Spectral gap of a quantum graph with 13 vertices and 17 wires

The wires are AD, AJ, BC, BE, CD, CE, CG, CI, DF, EK, FG, FH of length 1; AB, DG, HI, HL, IM of length 3. The Hamiltonian is −d²/dx², with ψ continuous and outgoing slopes that add up to zero at each vertex, so λ₁ = 0. Bound the gap λ₂. Does an extra wire raise it or lower it?

Bounds are rounded outwards (lower ones down, upper ones up). Percentages and ratios come from the printed bounds.

Cutting AJ, EK, HL or IM disconnects the graph, so rearrangement compares it only with an interval of the same length 27 (Nicaise): λ₂ ≥ π²/729 ≥ 0.0135.

From above, take ψ linear on each wire, with A = −3, B = −3, C = −2, D = −2, E = −3, F = 1, G = −1, H = 5, I = 0, J = −3, K = −3, L = 12, M = 0.

wire | ℓ | ∫ψ′² | ∫ψ | ∫ψ²
AB | 3 | 0 | −9 | 27
AD | 1 | 1 | −5/2 | 19/3
AJ | 1 | 0 | −3 | 9
BC | 1 | 1 | −5/2 | 19/3
BE | 1 | 0 | −3 | 9
CD | 1 | 0 | −2 | 4
CE | 1 | 1 | −5/2 | 19/3
CG | 1 | 1 | −3/2 | 7/3
CI | 1 | 4 | −1 | 4/3
DF | 1 | 9 | −1/2 | 1
DG | 3 | 1/3 | −9/2 | 7
EK | 1 | 0 | −3 | 9
FG | 1 | 4 | 0 | 1/3
FH | 1 | 16 | 3 | 31/3
HI | 3 | 25/3 | 15/2 | 25
HL | 3 | 49/3 | 51/2 | 229
IM | 3 | 0 | 0 | 0
all | 27 | 62 | 1 | 1060/3

With its mean removed, λ₂ ≤ 62/(1060/3 − 1²/27) = 1674/9539 ≤ 0.1755.

On all such functions, ∫ψ′² − 0.15∫ψ² has the diagonal (2.083, 2.083, 4.75, 3.033, 2.85, 2.85, 2.083, 1.317, 1.317, 0.95, 0.95, 0.1833, 0.1833) and the off-diagonals −1.025 for ℓ = 1 and −0.4083 for ℓ = 3. Of its pivots 2.08, 2.00, 4.23, 2.21, 1.64, 2.34, 0.587, 0.208, −5.75, 0.777, 0.661, 0.050, 0.087, one is negative, so these functions' gap exceeds 0.15. The rest of a general ψ vanishes at the vertices, adds its energy without a cross term, and costs at least π²/9. By Cauchy–Schwarz, 1/λ₂ ≤ 1/0.15 + 9/π², so λ₂ ≥ 0.1319. Dividing the wires into equal elements, the same two arguments give:

length | nodes | lower | upper | width/upper | time
1 | 23 | 0.1551 | 0.1577 | 1.6% | 1 ms
1/2 | 50 | 0.15552 | 0.15615 | 0.40% | 3 ms
1/4 | 104 | 0.15561 | 0.15577 | 0.10% | 6 ms
1/8 | 212 | 0.155631 | 0.155670 | 0.025% | 30 ms

On a wire of length ℓ, a solution of energy k² is fixed by its end values, which allows an exact count. The number of levels below k² is Σ⌊kℓ/π⌋ plus the number of negative Gaussian pivots of the vertex matrix with diagonal Σ cot kℓ and off-diagonals −1/sin kℓ.

Here every kℓ is below π, so only the pivots count.

k | pivots, A to M | count
0.3945 | 5.21, 4.99, 10.7, 5.48, 4.04, 5.87, 1.21, −0.136, 87.4, 1.71, 1.57, 0.00034, 0.020 | 1
0.39452 | 5.21, 4.99, 10.7, 5.48, 4.04, 5.87, 1.21, −0.137, 86.8, 1.71, 1.57, 0.00023, −0.030 | 2

The count alone gives 0.155630 ≤ λ₂ ≤ 0.155647, and its lower bound is 12 times the first one. The elements' best lower bound is sharper, so in all 0.155631 ≤ λ₂ ≤ 0.155647.

An extra wire adds both a connection and some length. The same count is repeated for four of the 78 pairs of vertices, starting where the trial ψ differs most.

added | ℓ | trial ψ at its vertices | new λ₂ ≥ | new λ₂ ≤ | change of midpoint
AL | 1 | −3, 12 | 0.17128 | 0.17129 | +10%
AL | 3 | −3, 12 | 0.15795 | 0.15797 | +1.5%
AL | 8 | −3, 12 | 0.085815 | 0.085816 | −45%
AF | 1 | −3, 1 | 0.16717 | 0.16718 | +7.4%
AF | 3 | −3, 1 | 0.16131 | 0.16132 | +3.6%
AF | 8 | −3, 1 | 0.12060 | 0.12061 | −23%
DI | 1 | −2, 0 | 0.15591 | 0.15592 | +0.18%
DI | 3 | −2, 0 | 0.15480 | 0.15481 | −0.54%
DI | 8 | −2, 0 | 0.13944 | 0.13945 | −10%
AB | 1 | −3, −3 | 0.15179 | 0.15180 | −2.5%
AB | 3 | −3, −3 | 0.14242 | 0.14243 | −8.5%
AB | 8 | −3, −3 | 0.10308 | 0.10309 | −34%

Among these, the largest rise is 10%, for AL of length 1, and the largest fall is 45%, for AL of length 8.